The transverse-field Ising model on a polyhedron of 6 triangles and 6 pentagons, at Γ = 1

With Pauli matrices on 14 sites, H = C − Γ Σ Xᵢ and C = Σ J ZᵢZⱼ over 24 bonds:
J = 1 on the path 1–2–…–14, 1–3, 1–4, 2–4, 2–9, 3–7, 5–10, 6–12, 8–13, 11–13, 11–14, 12–14
Bound the lowest energy E₀.

Bounds are rounded outwards (lower ones down, upper ones up), and the values g(b) are rounded down before they are summed. Errors come from the printed bounds.

C is least, −12, in 50 configurations, such as {1,5,7,9,11,12,13} down, which frustrates 2–3, 2–4, 3–4, 11–12, 11–13, 12–13. So −12 − 14×1 = −26 ≤ E₀ ≤ −14, the energy with every X = 1. Give each site half of its bonds' energy, of size at most ½Σ|J|. Xᵢ anticommutes with that, so E₀ ≥ −8×√(1² + 1.5²) − 6×√(1² + 2²) ≥ −27.839. That ignores frustration. Sharing out only 0.35C, and bounding the rest by C's minimum, E₀ ≥ −0.65×12 − 8×√(1² + 0.525²) − 6×√(1² + 0.7²) ≥ −24.160.

No off-diagonal element is positive, so E₀ ≥ min Hψ/ψ over configurations, for any ψ > 0 (Barta). Take ψ = r^(C/2) with r = 0.715. If flipping site i raises C by 2bᵢ, then Hψ/ψ = Σ g(bᵢ) with g(b) = −b/2 − 0.715ᵇ, which is at least −2.262 at b = 4, −1.866 at 3, −1.512 at 2, −1.215 at 1, −1 at 0, −0.899 at −1, −0.957 at −2, −1.236 at −3, −1.827 at −4. The worst configuration at each value of C:
C | configurations | down spins of the worst | Hψ/ψ
−12 | 50 | {1,5,7,9,11,12,13} | 8g(3) + 6g(0) ≥ −20.928
−10 | 252 | {2,3,4,6,8,10,11} | 6g(3) + g(2) + g(1) + 5g(0) + g(−1) ≥ −19.822
−8 | 696 | {1,5,7,9,11} | g(4) + 5g(3) + 2g(1) + 3g(0) + g(−1) + 2g(−2) ≥ −19.835
−6 | 1436 | {2,3,4,6,8,10} | 7g(3) + 3g(0) + 3g(−2) + g(−3) ≥ −20.169
−4 | 2226 | {1,2,3,6,8,10} | 5g(3) + g(2) + g(1) + 2g(0) + g(−1) + 3g(−2) + g(−3) ≥ −19.063
−2 | 2652 | {2,6,8,10} | g(4) + 4g(3) + 2g(1) + g(−1) + 5g(−2) + g(−3) ≥ −19.076
0 | 2654 | {1,5,7,9} | 4g(3) + 3g(1) + 3g(0) + g(−3) + 3g(−4) ≥ −20.826
2 | 2268 | {1,2,5,7} | 2g(3) + 3g(2) + 2g(1) + 3g(−1) + g(−3) + 3g(−4) ≥ −20.112
4 | 1638 | {1,2,3,5,7,9} | g(4) + g(3) + 5g(1) + g(−1) + 2g(−2) + g(−3) + 3g(−4) ≥ −19.733
6 | 1108 | {5,7,9} | 3g(3) + 3g(1) + 3g(−2) + 2g(−3) + 3g(−4) ≥ −20.067
8 | 702 | {1,2,5} | g(3) + 2g(2) + g(1) + g(0) + 3g(−1) + 3g(−3) + 3g(−4) ≥ −18.991
10 | 372 | {2,5} | g(4) + g(3) + g(0) + 4g(−1) + g(−2) + 3g(−3) + 3g(−4) ≥ −18.87
12 | 182 | {1…5,7,9} | 6g(1) + 2g(−3) + 6g(−4) ≥ −20.724
14 | 84 | {1…5,7} | 3g(1) + 3g(−1) + g(−2) + 2g(−3) + 5g(−4) ≥ −18.906
16 | 42 | {2} | g(4) + 2g(−1) + 2g(−2) + 6g(−3) + 3g(−4) ≥ −18.871
18 | 20 | {5} | g(3) + 2g(−1) + g(−2) + 5g(−3) + 5g(−4) ≥ −19.936
24 | 2 | {} | 8g(−3) + 6g(−4) ≥ −20.85
So Barta's bound is E₀ ≥ −20.928.

The eigenvector certifies −18.59396 ≤ E₀ ≤ −18.59395. It has mean X ≈ 0.72, and weight ≈ 0.29 on the 50 minima of C. Optimized Barta and Rayleigh bounds, with sizes counted after symmetry, and errors from that upper end relative to the 4.59395 that it gains below −14:
  log ψ ∝ C (1 parameter): −20.920 (51%) and −18.289 (6.6%)
  a weight per bond (4 parameters): −20.180 (35%) and −18.372 (4.8%)
  + ZᵢZⱼ at distance 2 (8 parameters, 0.1 s): −19.296 (15%) and −18.549 (0.98%)
  + all ZᵢZⱼ (15 parameters): −19.183 (13%) and −18.569 (0.54%)
  + any function of each bᵢ (19 parameters, 0.2 s): −18.841 (5.4%) and −18.582 (0.26%)
Minimizing ⟨H⟩ subject only to ⟨O†O⟩ ≥ 0 needs no enumeration. It gives −19.298 (15%; 48 moments) with O spanned by 1 and single Paulis, −19.298 (15%; 105 moments) with bond ZZ too and −18.748 (3.4%; 677 moments, 0.9 s) with all bond strings.

The two simple lower bounds at other fields, each retuned, with wC shared out among the sites and the rest bounded by C's minimum:
Γ | w | anticommutation ≥ | r | Barta ≥ | E₀ ≤
0.25 | 0.1 | −15.06 | 0.52 | −13.79 | −13.05
3 | 1 | −48.47 | 0.8641 | −45.49 | −43.75
10 | 1 | −142.09 | 0.9529 | −141.24 | −140.57